The best order of 5 unequal screened charges in a linear harmonic trap

5 classical particles move on the x axis: 1 of kind A (charge q = 1, trap energy 0.5x²), 3 of kind B (charge q = 4, trap energy 2x²) and 1 of kind C (charge q = 9, trap energy 4.5x²). A pair at distance r adds qq′ exp(−r)/r. Find the order in the ground state, and enclose its energy E₀.

Bounds, including the cost of other orders, are rounded outwards (lower ones down, upper ones up), and the closest rival's energy down and its slack up. Percentages come from the printed bounds.

Clusters first. Write each trap energy as kx²/2. The k total 22, so Lagrange's identity bounds the trap energy below by Σ_pairs kk′r²/44, and each pair can be minimized alone.
pair | number | energy | best r | minimum
AB | 3 | (1/11)r² + 4 exp(−r)/r | 2.051 | 0.6332
AC | 1 | (9/44)r² + 9 exp(−r)/r | 2.051 | 1.4248
BB | 3 | (4/11)r² + 16 exp(−r)/r | 2.051 | 2.5329
BC | 3 | (9/11)r² + 36 exp(−r)/r | 2.051 | 5.6991
So E₀ ≥ 28.02. The sum of a triple's three such pair energies has the minimum (certified as below) ABB 4.457 (×3), ACB 8.528 (×3), BBB 9.827 (×1), BCB 16.742 (×3). Each pair lies in 3 triples, and dividing the total by 3 gives E₀ ≥ 33.00. The 5 clusters of 4, divided by 3, give 38.12.

In a fixed order each pair energy is convex in x′ − x, so it lies above its tangent at trial positions, a constant force qq′ e⁻ʳ(1 + r)/r². The particles then decouple. With G the net force on one from the others, minimizing kx²/2 − Gx gives E ≥ E_trial − Σ (kx − G)²/(2k) for that whole order. Take ABCBB at −2.89, −1.82, −0.34, 1.05, 2.25. For each later particle, a row gives the distance, the pair energy and the force on that particle.
A₁ | 1.07, 1.2823, 2.481 | 2.55, 0.2756, 0.384 | 3.94, 0.0197, 0.025 | 5.14, 0.0046, 0.005
B₂ | 1.48, 5.5371, 9.278 | 2.87, 0.3161, 0.426 | 4.07, 0.0671, 0.084
C₃ | 1.39, 6.4509, 11.092 | 2.59, 1.0427, 1.445
B₄ | 1.2, 4.0159, 7.363
particle | G | kx | slack
A₁ | −2.895 | −2.89 | 1.3×10⁻⁵
B₂ | −7.307 | −7.28 | 9.1×10⁻⁵
C₃ | −2.875 | −3.06 | 0.0019
B₄ | 4.18 | 4.2 | 5.0×10⁻⁵
B₅ | 8.897 | 9 | 0.0013
The rows' pair energies sum to 1.5822 + 5.9203 + 7.4936 + 4.0159, and the trap adds 23.6511. The minimum for ABCBB is therefore in [42.6597, 42.6632].

trial for ABCBB | lower | upper | gap/E₀
equal spacing 1.3 from −2.9, matched to the equilibrium | 35.5 | 43.5 | 19%
equilibrium rounded to 0.1 | 41.4 | 42.8 | 3.3%
equilibrium rounded to 0.01 | 42.6597 | 42.6632 | 0.0082%
equilibrium rounded to 0.001 | 42.662542 | 42.662559 | 4.0×10⁻⁵%
Measured from the final upper bound, the cluster bounds leave 34%, 23% and 11%.

The closest rival, ABBCB, taken at −2.97, −1.92, −0.79, 0.58, 2.14, has the unbalanced forces −0.034, −0.078, 0.142, 0.122, −0.121, so it can't go below its energy less its slack, 42.964 − 0.007 = 42.957. Certifying all 10 orders (up to reflection) at their equilibria, in interval arithmetic, took 0.01 s.
rank | order | spacings | E, at least
1 | ABCBB | 1.07, 1.48, 1.39, 1.20 | 42.662556
2 | ABBCB | 1.05, 1.13, 1.37, 1.55 | 42.963
3 | BACBB | 0.84, 1.07, 1.38, 1.19 | 43.592
4 | BABCB | 0.81, 0.76, 1.36, 1.55 | 44.06
5 | BBACB | 1.18, 0.74, 0.99, 1.55 | 44.23
6 | ACBBB | 1.43, 1.36, 1.05, 1.18 | 44.58
7 | ABBBC | 1.05, 1.12, 1.03, 1.37 | 45.66
8 | BABBC | 0.80, 0.75, 1.03, 1.37 | 46.80
9 | BBBAC | 1.17, 1.03, 0.72, 1.00 | 46.97
10 | BBABC | 1.16, 0.70, 0.69, 1.36 | 47.16
The first equilibrium's energy is at most 42.662557. So 42.662556 ≤ E₀ ≤ 42.662557, and the ground state is ABCBB. Any inequivalent order costs at least 0.30 more, about 0.70% of E₀.